Glauber dynamics of the Ising model with mixed couplings on the star lattice 3.12.12

Every site of the star lattice 3.12.12 (each site has 2 triangle bonds and 1 linking bond) has a spin + or −. A configuration's weight has a factor 4/5 per triangle bond with equal spins and 6 per linking bond with equal spins. At rate 1 each site is redrawn given the rest. Bound the generator's least nonzero decay rate Δ, for all large periodic systems whose sides are multiples of 6 cells.

All bounds and ranges are rounded outwards (lower limits down, upper ones up). The percentage width comes from the printed bounds.

Dobrushin's bound. A one-site difference between two coupled copies heals at rate 1. It spreads to a neighbour no faster than its influence, the total variation by which it changes that neighbour's law. So Δ ≥ 1 − Σ influence. Throughout, outside neighbours are treated as independent, even if shared or adjacent, which only adds cases. A site's law, as one neighbour (the partner) changes, with one row for each value of its odds:
other neighbours | odds +:− without the partner | P(+) if the partner is +, − | influence (decimals rounded up)
triangle bond:
triangle +, linking + | 24:5 | 96/121, 6/7 | 54/847
triangle +, linking − | 2:15 | 8/83, 1/7 | 27/581
triangle −, linking + | 15:2 | 6/7, 75/83 | 27/581
triangle −, linking − | 5:24 | 1/7, 25/121 | 54/847
linking bond:
triangle ++ | 16:25 | 96/121, 8/83 | 0.6971
triangle +− | 1:1 | 6/7, 1/7 | 5/7
triangle −− | 25:16 | 75/83, 25/121 | 0.6971
Here 1 − (2·54/847 + 1·5/7) gives Δ ≥ 134/847.

Pairs. Minus the generator is a sum H of projectors hₓ = 1 − (conditional average over site x), which commute unless adjacent, so H² ≥ H + Σ{h,h′} over bonds. Also {h,h′} ≥ −c(h + h′), with c the two sites' maximal correlation given the rest. The largest distinct values:
bond | their odds without each other | joint weights | c²
triangle | 24:5, 24:5 | [[576,150], [150,25]] | 8100²/(726·175·726·175) = 2916/717409
linking | 1:1, 1:1 | [[6,1], [1,6]] | 35²/(7·7·7·7) = 25/49
So the largest c on each bond equals the largest influence, and this gains nothing on Dobrushin.

The coefficient of h may depend on the other sites, which h leaves alone. An exact check shows {h,h′} + ah + a′h′ ≥ 0 with these a, listed by the site's odds without its partner, for partner +, −:
linking bond: 16:25 → 0.696, 0.701; 25:16 → 0.701, 0.696; 1:1 → 0.715, 0.715
triangle bond: 24:5 → 0.064, 0.064; 2:15 → 0.062, 0.045; 15:2 → 0.045, 0.062; 5:24 → 0.064, 0.064
Over its bonds, a site's a add up to 0.696 + 2·0.064 = 0.824 amid triangle ++, linking +; 0.701 + 2·0.062 = 0.825 amid triangle ++, linking −; 0.715 + 0.064 + 0.045 = 0.824 amid triangle +−, linking +; 0.715 + 0.045 + 0.064 = 0.824 amid triangle +−, linking −; 0.701 + 2·0.062 = 0.825 amid triangle −−, linking +; 0.696 + 2·0.064 = 0.824 amid triangle −−, linking −. The largest possible sum is 0.825, so Δ ≥ 0.175.

Clusters. A semidefinite program shares the products in H² among the bonds and the connected sets of k sites, so that each set's Σb{h,h′} + Σah is ≥ 0 for every boundary. Then Δ ≥ 1 − Σa, summed over the sets that contain a site.
k | shapes | boundary cases | Δ ≥ (each a constant) | Δ ≥ (each a depends on the neighbours) | unknowns in the latter | seconds
2 | 2 | 16 | 0.158 | 0.177 | 14 | 0.02
3 | 2 | 44 | 0.225 | 0.2378 | 46 | 0.08
4 | 3 | 82 | 0.2340 | 0.2387 | 76 | 0.5
5 | 3 | 148 | 0.2351 | 0.2388 | 125 | 6
Without the positive products of non-neighbours, k = 5 gives 0.2387.

Upper bound. Δ ≤ ⟨H²⟩/⟨H⟩ for any test function. Take Σεₓuₓ, with u = 1, −1 on +, − and ε having phases in multiples of π/3 whose differences have mean cosine −1/2 on triangle bonds and 1 on linking bonds (averaging over the pattern's symmetric images gives every such bond that mean). With dₓ = hₓuₓ, the ratio is 1 + 2Σ_bonds Re(ε*ε′)⟨dd′⟩/Σ_sites |ε|²⟨d²⟩. Each average lies between its extremes over all boundary conditions of a surrounding patch:
patch | ⟨d²⟩ | ⟨dd′⟩ triangle | ⟨dd′⟩ linking | Δ ≤
6 sites (0.01 s) | 0.479 to 0.49 | 0.0262 to 0.0268 | −0.349 to −0.327 | 0.280
10 sites (0.01 s) | 0.481 to 0.488 | 0.0262 to 0.0267 | −0.3426 to −0.3415 | 0.2466
14 sites (0.02 s) | 0.4839 to 0.4849 | 0.0263 to 0.0265 | −0.3425 to −0.3418 | 0.2409
20 sites (0.5 s) | 0.4843 to 0.4846 | 0.02636 to 0.02638 | −0.3424 to −0.342 | 0.2399
Per cell, the last is 1 + (−6·0.02636 − 6·0.342)/(6·0.4846). So 0.2388 ≤ Δ ≤ 0.2399, a width of 0.46% of the upper bound.